The order of the low levels of LiH₃⁴⁺ (right-angled pyramid, R = 1.5 bohr)

Two electrons move in the continuum around fixed nuclei: H(1), H(2) and H(3) are each a distance R from Li, in three perpendicular directions, where R = 1.5. In atomic units Ĥ = h₁ + h₂ + 1/r₁₂, with h = −∇²/2 − 3/r_Li − 1/r_H(1) − 1/r_H(2) − 1/r_H(3). Energies omit the nuclear repulsion, 3·3/1.5 + 3·1/2.121 ≈ 7.414. The point group is C3v, with Li at (0, 0, −0.43), H(1) at (1.22, 0, 0.43), H(2) at (−0.61, 1.06, 0.43) and H(3) at (−0.61, −1.06, 0.43). Levels are numbered 1¹A₁, 2¹A₁, … in each sector. How much of their order can be proved?

Bounds are rounded outwards (lower ones down, upper ones up). Gaps come from the printed numbers.

The states of h below −0.9 are counted by the eigenvalues above 1 of its Birman–Schwinger kernel. Expanding that in 2024 Sturmians, with a bound on the rest, shows that eigenvalue number 30 is at most 0.963, so there are only 29: 10×a₁ + 9×e + a₂. Gaussian orbitals |i⟩ approximate those, and 4×a₁ + 3×e more allow for correlation. Bounds on their residuals prove h ≥ Σ eᵢ|i⟩⟨i| − 0.9(1 − P), where P projects on all 39. These are the main ones used below, with their radius about the centre of charge, their mean inverse distance from each kind of centre (which shows where they sit) and their e:

orbital | √⟨r²⟩ | ⟨1/r_Li⟩ | ⟨1/r_H(1)⟩ | e
1a₁ | 0.701 | 2.98 | 0.68 | −6.518
2a₁ | 1.34 | 0.97 | 0.81 | −3.369
1e | 1.43 | 0.84 | 0.78 | −3.144
3a₁ | 1.82 | 0.89 | 0.51 | −2.510
2e | 1.9 | 0.65 | 0.62 | −1.989
4a₁ | 2.2 | 0.56 | 0.52 | −1.820
3e | 2.2 | 0.55 | 0.52 | −1.799
5a₁ | 2.7 | 0.56 | 0.45 | −1.647
4e | 2.9 | 0.48 | 0.41 | −1.555

Without repulsion a configuration has its bare energy, the sum of its e. A state with an electron outside P is only known to lie above −6.518 − 0.9 = −7.418, a ceiling on every bound from these orbitals. Bazley's projection restores part of the repulsion: by Cauchy–Schwarz, 1/r₁₂ is at least the operator that is (Q r₁₂ Q)⁻¹ on a set Q of configurations and 0 elsewhere, so that replacement lowers every level. Here Q holds all 1521 products, and the true Ĥ in the same space gives upper bounds (30 s). Each gap is relative to the level's distance below the one-electron ion at −6.516.

level | leading configuration (uncertified) | its bare energy | lower | upper | gap
1¹A₁ | (1a₁)² 96% | −6.518 − 6.518 = −13.036 | −11.460 | −11.317 | 3.0%
1³A₁ | 1a₁ 2a₁ 98% | −6.518 − 3.369 = −9.887 | −9.188 | −9.173 | 0.56%
2¹A₁ | 1a₁ 2a₁ 93% | −6.518 − 3.369 = −9.887 | −9.047 | −8.991 | 2.3%
1³E | 1a₁ 1e 98% | −6.518 − 3.144 = −9.662 | −8.952 | −8.937 | 0.62%
1¹E | 1a₁ 1e 95% | −6.518 − 3.144 = −9.662 | −8.883 | −8.854 | 1.2%
2³A₁ | 1a₁ 3a₁ 96% | −6.518 − 2.510 = −9.028 | −8.368 | −8.350 | 0.98%
3¹A₁ | 1a₁ 3a₁ 91% | −6.518 − 2.510 = −9.028 | −8.293 | −8.248 | 2.6%
2³E | 1a₁ 2e 92% | −6.518 − 1.989 = −8.507 | −7.948 | −7.927 | 1.5%
2¹E | 1a₁ 2e 85% | −6.518 − 1.989 = −8.507 | −7.934 | −7.907 | 1.9%
3³A₁ | 1a₁ 4a₁ 90% | −6.518 − 1.820 = −8.338 | −7.860 | −7.845 | 1.1%
4¹A₁ | 1a₁ 4a₁ 90% | −6.518 − 1.820 = −8.338 | −7.838 | −7.815 | 1.8%
3³E | 1a₁ 3e 92% | −6.518 − 1.799 = −8.317 | −7.821 | −7.806 | 1.2%
3¹E | 1a₁ 3e 85% | −6.518 − 1.799 = −8.317 | −7.810 | −7.791 | 1.5%
4³A₁ | 1a₁ 5a₁ 89% | −6.518 − 1.647 = −8.165 | −7.724 | −7.710 | 1.2%
5¹A₁ | 1a₁ 5a₁ 87% | −6.518 − 1.647 = −8.165 | −7.699 | −7.670 | 2.5%
4³E | 1a₁ 4e 92% | −6.518 − 1.555 = −8.073 | −7.663 | −7.649 | 1.2%
4¹E | 1a₁ 4e 86% | −6.518 − 1.555 = −8.073 | −7.645 | −7.623 | 2.0%

The same calculation puts every other level at −7.494 or above, so exactly 5·1 + 4·2 + 4·3 + 4·6 = 49 states lie lower, counting each level's spin and spatial degeneracy. The proved order is 1¹A₁ < 1³A₁ < 2¹A₁ < 1³E < 1¹E < 2³A₁ < 3¹A₁ < {2³E, 2¹E} < 3³A₁ < {4¹A₁, 3³E, 3¹E} < 4³A₁ < 5¹A₁ < 4³E < 4¹E, with chains of overlapping enclosures in braces. Within braces, 4¹A₁ lies below 3¹E.

Separate Temple–Lehmann bounds with correlated Gaussians narrow 1¹A₁ to [−11.3278049, −11.3277853], 1³A₁ to [−9.175889, −9.175574] and 1³E to [−8.939322, −8.938949].

Where one configuration makes up at least half of both a triplet and a singlet of the same symmetry, the best of these enclosures test Hund's rule. The means are those of the pure configuration in each spin:

configuration | levels | ⟨r₁₂⟩ | ⟨1/r₁₂⟩ | singlet − triplet | lower level
1a₁ 2a₁ | 1³A₁, 2¹A₁ | 1.56, 1.46 | 0.740, 0.950 | [0.128574, 0.184889] | triplet
1a₁ 1e | 1³E, 1¹E | 1.54, 1.43 | 0.756, 0.886 | [0.055949, 0.085322] | triplet
1a₁ 3a₁ | 2³A₁, 3¹A₁ | 1.66, 1.59 | 0.712, 0.867 | [0.057, 0.120] | triplet
1a₁ 2e | 2³E, 2¹E | 1.93, 1.91 | 0.612, 0.657 | [−0.007, 0.041] | undecided
1a₁ 4a₁ | 3³A₁, 4¹A₁ | 2.29, 2.27 | 0.526, 0.561 | [0.007, 0.045] | triplet
1a₁ 3e | 3³E, 3¹E | 2.18, 2.17 | 0.537, 0.557 | [−0.004, 0.030] | undecided
1a₁ 5a₁ | 4³A₁, 5¹A₁ | 2.60, 2.59 | 0.475, 0.534 | [0.011, 0.054] | triplet
1a₁ 4e | 4³E, 4¹E | 2.77, 2.75 | 0.447, 0.484 | [0.004, 0.040] | triplet